Anticommuting sets for the Majorana–Hubbard model on an infinite decorated chain of four sites per cell

The γᵢ are Hermitian, with γᵢγⱼ + γⱼγᵢ = 2δᵢⱼ, and both fermion parities are allowed. A string is a Hermitian product such as iγ₁γ₂, and squares to 1. H is the sum of h over all shifts of the site numbers by multiples of 4. Enclose the ground-state energy per cell, e₀, for
  (a) h = −2iγ₁γ₃ + iγ₁γ₆ − 2iγ₂γ₄ + iγ₃γ₄ + 2iγ₃γ₅ − 2iγ₄γ₇ + γ₃γ₄γ₅γ₇
  (b) h = iγ₁γ₃ + 3iγ₁γ₆ + 3iγ₂γ₄ + iγ₃γ₄ + 3iγ₃γ₅ + iγ₄γ₇ − 2γ₃γ₄γ₅γ₇
  (c) h = iγ₁γ₃ + iγ₁γ₆ + iγ₂γ₄ + 3iγ₃γ₄ + iγ₃γ₅ + iγ₄γ₇ + γ₃γ₄γ₅γ₇

Bounds are rounded outwards (lower ones down, upper ones up). Percentages come from the rounded numbers as printed.

(a) Giving each term its own lowest eigenvalue, e₀ ≥ −11. After averaging the state over shifts, a string and its shifts have the same mean. These terms anticommute:
  iγ₁γ₃ with iγ₁γ₆, iγ₃γ₄, iγ₃γ₅, γ₃γ₄γ₅γ₇
  iγ₁γ₆ with iγ₆γ₈
  iγ₂γ₄ with iγ₃γ₄, iγ₄γ₇, γ₃γ₄γ₅γ₇
  iγ₃γ₄ with iγ₃γ₅, iγ₄γ₇
  iγ₃γ₅ with iγ₅γ₇, iγ₅γ₁₀
  iγ₄γ₇ with iγ₅γ₇, iγ₇γ₈, iγ₇γ₉, γ₇γ₈γ₉γ₁₁
  γ₃γ₄γ₅γ₇ with iγ₅γ₁₀, iγ₇γ₈, iγ₇γ₉, γ₇γ₈γ₉γ₁₁
A sum Σ aP of mutually anticommuting strings squares to Σ a², so it is at least −√(Σ a²). Splitting the terms into such groups,
  −2iγ₂γ₄ + γ₃γ₄γ₅γ₇ ≥ −√(4 + 1) = −√5
  −2iγ₄γ₇ − 2iγ₅γ₇ + iγ₇γ₈ + 2iγ₇γ₉ ≥ −√(4 + 4 + 1 + 4) = −√13
  iγ₁γ₆ ≥ −1
and e₀ ≥ −1 − √5 − √13 ≥ −6.8417.

Putting a = ⟨P⟩ gives Σ⟨P⟩² ≤ 1 on any such set. These inequalities can be added with weights, even where the sets overlap. The weighted sets
  4 × {iγ₂γ₄, iγ₃γ₄, iγ₄γ₇}
  4 × {iγ₂γ₄, γ₃γ₄γ₅γ₇}
  6 × {iγ₄γ₇, iγ₅γ₇, iγ₇γ₈, iγ₇γ₉}
  5 × {iγ₃γ₅, iγ₅γ₇, iγ₅γ₁₀}
  1 × {iγ₄γ₇, iγ₅γ₇, γ₇γ₈γ₉γ₁₁}
add up to 12⟨iγ₁γ₃⟩² + 5⟨iγ₁γ₆⟩² + 8⟨iγ₂γ₄⟩² + 10⟨iγ₃γ₄⟩² + 11⟨iγ₃γ₅⟩² + 11⟨iγ₄γ₇⟩² + 5⟨γ₃γ₄γ₅γ₇⟩² ≤ 20. By Cauchy–Schwarz, with each squared coupling divided by its coefficient in that sum,
  ⟨h⟩² ≤ 20·(4/12 + 1/5 + 4/8 + 1/10 + 4/11 + 4/11 + 1/5) = 1360/33,
so e₀ ≥ −6.4197.

For an upper bound, start from the state with iγ₂γ₄ = 1, iγ₃γ₅ = −1, repeated every four sites. With c = cos θ and s = sin θ, U = exp(iθG/2) has U†PU = cP + i·sPG if P anticommutes with G. Apply U, with all its repeats, in turn for
  G = iγ₄γ₉, c₁ = 15/17, s₁ = −8/17
  G = iγ₂γ₃, c₂ = 40/41, s₂ = −9/41
  G = iγ₄γ₅, c₃ = 40/41, s₃ = 9/41
Only products of the fixed strings have nonzero means in the starting state, so ⟨iγ₁γ₃⟩ = −s₁c₂s₃ = 2880/28577, ⟨iγ₁γ₆⟩ = 0, ⟨iγ₂γ₄⟩ = c₁c₂c₃ − c₁s₂s₃ = 15/17, ⟨iγ₃γ₄⟩ = c₁s₂c₃ + c₁c₂s₃ = 0, ⟨iγ₃γ₅⟩ = −c₁c₂c₃ + c₁s₂s₃ = −15/17, ⟨iγ₄γ₇⟩ = −s₁c₂c₃ = 12800/28577, ⟨γ₃γ₄γ₅γ₇⟩ = c₁s₁c₂² = −192000/485809. This gives ⟨h⟩ = −2·(2880/28577) − 2·(15/17) + 2·(−15/17) − 2·(12800/28577) − 192000/485809 ≤ −5.0220.

Hence −6.4197 ≤ e₀ ≤ −5.0220, a gap of 28% of the trial energy's depth below the spectrum's mean (at 0). A ring of 16 sites gives −5.557 (uncertified).

(b) Term by term, e₀ ≥ −14. Grouping the terms,
  3iγ₂γ₄ − 2γ₃γ₄γ₅γ₇ ≥ −√(9 + 4) = −√13
  iγ₃γ₄ + iγ₄γ₇ ≥ −√(1 + 1) = −√2
  3iγ₃γ₅ + iγ₅γ₇ + 3iγ₅γ₁₀ ≥ −√(9 + 1 + 9) = −√19
and e₀ ≥ −√2 − √13 − √19 ≥ −9.3787.

The weighted sets
  1 × {iγ₂γ₄, iγ₃γ₄, iγ₄γ₇}
  1 × {iγ₂γ₄, γ₃γ₄γ₅γ₇}
  1 × {iγ₁γ₆, iγ₆γ₈}
  1 × {γ₃γ₄γ₅γ₇, iγ₇γ₈, iγ₇γ₉}
  2 × {iγ₃γ₅, iγ₅γ₇, iγ₅γ₁₀}
add up to 2⟨iγ₁γ₃⟩² + 3⟨iγ₁γ₆⟩² + 3⟨iγ₂γ₄⟩² + 2⟨iγ₃γ₄⟩² + 3⟨iγ₃γ₅⟩² + ⟨iγ₄γ₇⟩² + 2⟨γ₃γ₄γ₅γ₇⟩² ≤ 6. By Cauchy–Schwarz,
  ⟨h⟩² ≤ 6·(1/2 + 9/3 + 9/3 + 1/2 + 9/3 + 1 + 4/2) = 78,
so e₀ ≥ −√78 ≥ −8.8318.

For an upper bound, start from the state with iγ₂γ₄ = iγ₃γ₅ = −1, repeated every four sites. Apply U, with all its repeats, in turn for
  G = iγ₃γ₁₀, c₁ = 15/17, s₁ = −8/17
  G = iγ₄γ₉, c₂ = 24/25, s₂ = 7/25
Then ⟨iγ₁γ₃⟩ = ⟨iγ₃γ₄⟩ = 0, ⟨iγ₁γ₆⟩ = s₁c₂ = −192/425, ⟨iγ₂γ₄⟩ = ⟨iγ₃γ₅⟩ = −c₁c₂ = −72/85, ⟨iγ₄γ₇⟩ = −c₁s₂ = −21/85, ⟨γ₃γ₄γ₅γ₇⟩ = c₁²c₂s₂ = 1512/7225. This gives ⟨h⟩ = 3·(−192/425) + 3·(−72/85) + 3·(−72/85) − 21/85 − 2·(1512/7225) ≤ −7.1032.

Hence −8.8318 ≤ e₀ ≤ −7.1032, a gap of 24% of the trial energy's depth below the spectrum's mean (at 0). A ring of 16 sites gives −7.360.

(c) Term by term, e₀ ≥ −9. Grouping the terms,
  iγ₄γ₇ + iγ₅γ₇ + 3iγ₇γ₈ + iγ₇γ₉ ≥ −√(1 + 1 + 9 + 1) = −2√3
  γ₃γ₄γ₅γ₇ + iγ₅γ₁₀ ≥ −√(1 + 1) = −√2
  iγ₂γ₄ ≥ −1
and e₀ ≥ −1 − √2 − 2√3 ≥ −5.8784.

The weighted sets
  5 × {iγ₂γ₄, iγ₃γ₄, iγ₄γ₇}
  4 × {iγ₄γ₇, iγ₅γ₇, iγ₇γ₈, iγ₇γ₉}
  3 × {γ₃γ₄γ₅γ₇, iγ₇γ₈, iγ₇γ₉}
  2 × {iγ₃γ₅, iγ₅γ₇, iγ₅γ₁₀}
  2 × {γ₃γ₄γ₅γ₇, iγ₅γ₁₀}
add up to 6⟨iγ₁γ₃⟩² + 4⟨iγ₁γ₆⟩² + 5⟨iγ₂γ₄⟩² + 12⟨iγ₃γ₄⟩² + 9⟨iγ₃γ₅⟩² + 9⟨iγ₄γ₇⟩² + 5⟨γ₃γ₄γ₅γ₇⟩² ≤ 16. By Cauchy–Schwarz,
  ⟨h⟩² ≤ 16·(1/6 + 1/4 + 1/5 + 9/12 + 1/9 + 1/9 + 1/5) = 1288/45,
so e₀ ≥ −5.3500.

For an upper bound, start from the state with iγ₃γ₄ = iγ₁γ₆ = −1, repeated every four sites. Apply U, with all its repeats, in turn for
  G = iγ₁γ₄, c₁ = 12/13, s₁ = 5/13
  G = iγ₃γ₁₀, c₂ = 40/41, s₂ = 9/41
Then ⟨iγ₁γ₃⟩ = −s₁c₂ = −200/533, ⟨iγ₁γ₆⟩ = ⟨iγ₃γ₄⟩ = −c₁c₂ = −480/533, ⟨iγ₂γ₄⟩ = ⟨iγ₄γ₇⟩ = 0, ⟨iγ₃γ₅⟩ = −c₁s₂ = −108/533, ⟨γ₃γ₄γ₅γ₇⟩ = −c₁s₁c₂² = −96000/284089. This gives ⟨h⟩ = −200/533 − 480/533 + 3·(−480/533) − 108/533 − 96000/284089 ≤ −4.5180.

Hence −5.3500 ≤ e₀ ≤ −4.5180, a gap of 18% of the trial energy's depth below the spectrum's mean (at 0). A ring of 16 sites gives −4.628.